Rydberg blockade on an 8-site patch of the kagome lattice, at detuning Δ = 1

8 atoms sit on a triangular grid of spacing 1 (dots are empty):
 .   1   .   .
   .   2   .
 3   4   5   6
   7   .   8
A radius of 1.3 blockades 10 pairs: 1–2, 2–4, 2–5, 3–4, 3–7, 4–5, 4–7, 5–6, 5–8, 6–8. No such pair may be doubly excited. In units of half the Rabi frequency, H = −Σ σˣᵢ − Δk on the allowed configurations, where k counts excited atoms and Δ = 1. Bound the lowest energy E₀.

Bounds, including those on Hψ/ψ, ⟨k⟩ and the cliques' levels, are rounded outwards (lower ones down, upper ones up). Widths come from the printed bounds.

Keeping the blockade only inside the cliques {1,2}, {3,4,7}, {5,6,8} enlarges the space, which can only lower the energy. Each clique is then a superatom whose drive grows as √size, with lowest level −(1 + √(1 + 4×3))/2 > −2.303 and −(1 + √(1 + 4×2))/2 = −2, so E₀ ≥ −2×2.303 − 2 = −6.606.

Off-diagonal elements are ≤ 0, so E₀ ≥ min Hψ/ψ for any ψ > 0 (Barta). The N(k) configurations with k excitations leave at most F(k) atoms free to be excited. Take ψ = 0.77ᵏ. Then Hψ/ψ (last column) is lowest for an excited set that leaves the most free:
k | N | such a set | its free atoms | F | −k/0.77 − k − 0.77F ≥
0 | 1 | {} | {1…8} | 8 | −6.16
1 | 8 | {1} | {3…8} | 6 | −6.92
2 | 18 | {1,3} | {5,6,8} | 3 | −6.91
3 | 12 | {1,3,5} | {} | 0 | −6.9
So this ψ gives E₀ ≥ −6.92. From above, ψ = 0.9ᵏ weights the rows by N×0.81ᵏ ≈ 1, 6.48, 11.8, 6.38. The unrounded weights give ⟨k⟩ ≥ 1.918, so E₀ ≤ −(1 + 2/0.9)⟨k⟩ ≤ −6.18.

Now let ψ be any function of k. Barta gives E₀ ≥ −6.88 if every ratio r(k) = ψ(k+1)/ψ(k) has F(k)r(k) ≤ 6.88 − k − k/r(k−1). Rounding each down:
  r(0) = 6.88/8 → 0.86
  r(1) = (6.88 − 1 − 1/0.86)/6 → 0.786
  r(2) = (6.88 − 2 − 2/0.786)/3 → 0.778
and finally 6.88 − 3 − 3/0.778 ≈ 0.024 ≥ 0. This is a tridiagonal eigenproblem with squared off-diagonals (k+1)F(k) = 8, 12, 9. Rayleigh's upper bound replaces F(k) by its mean (k+1)N(k+1)/N(k), giving 8, 2²×18/8 ≈ 9.00, 3²×12/18 ≈ 6.00.

Or each excited atom brings its own factor:
atoms | neighbours | factor | true occupation ≈
1 | 1: {2} | 1.05 | 0.51
3, 6, 7, 8 | 3: {4,7} | 0.8 | 0.27
2 | 2: {1,4,5} | 0.9 | 0.16
4, 5 | 4: {2,3,5,7} | 0.71 | 0.09
Of the 39 configurations, none is worse than the first of these three:
  {2,3,6} excited, none free: −3 − 1/0.9 − 2/0.8 ≥ −6.612
  {1,3,5} excited, none free: −3 − 1/1.05 − 1/0.8 − 1/0.71 ≥ −6.611
  {1} excited, {3…8} free: −1 − 1/1.05 − 4×0.8 − 2×0.71 ≥ −6.573
So E₀ ≥ −6.612, against −6.92 with one factor.

Barta's and Rayleigh's bounds, each optimized separately, with parameters counted after symmetry and widths relative to the 3.3196 that driving provably gains below −3:
  ψ(k), from the two tridiagonal eigenvalues (3 parameters): [−6.8726, −6.1899], 21%
  a factor per excited atom (4 parameters): [−6.5964, −6.3089], 8.7%
  × a function of k (6 parameters): [−6.4378, −6.3098], 3.9%
  × a factor per free atom (8 parameters): [−6.3414, −6.3195], 0.66%
  × pair factors at distance 2 in the blockade graph (9 parameters): [−6.3403, −6.3195], 0.63%
  eigenvector (all 39 configurations): [−6.3197, −6.3196]

Elsewhere ψ(k) gives [−1.79, −1.69] at Δ = −4, [−5.13, −4.54] at Δ = 0, [−8.99, −8.29] at Δ = 2 and [−60.45, −60.29] at Δ = 20. For large Δ the ends approach −3Δ − 9/Δ and −3Δ − 6.00/Δ.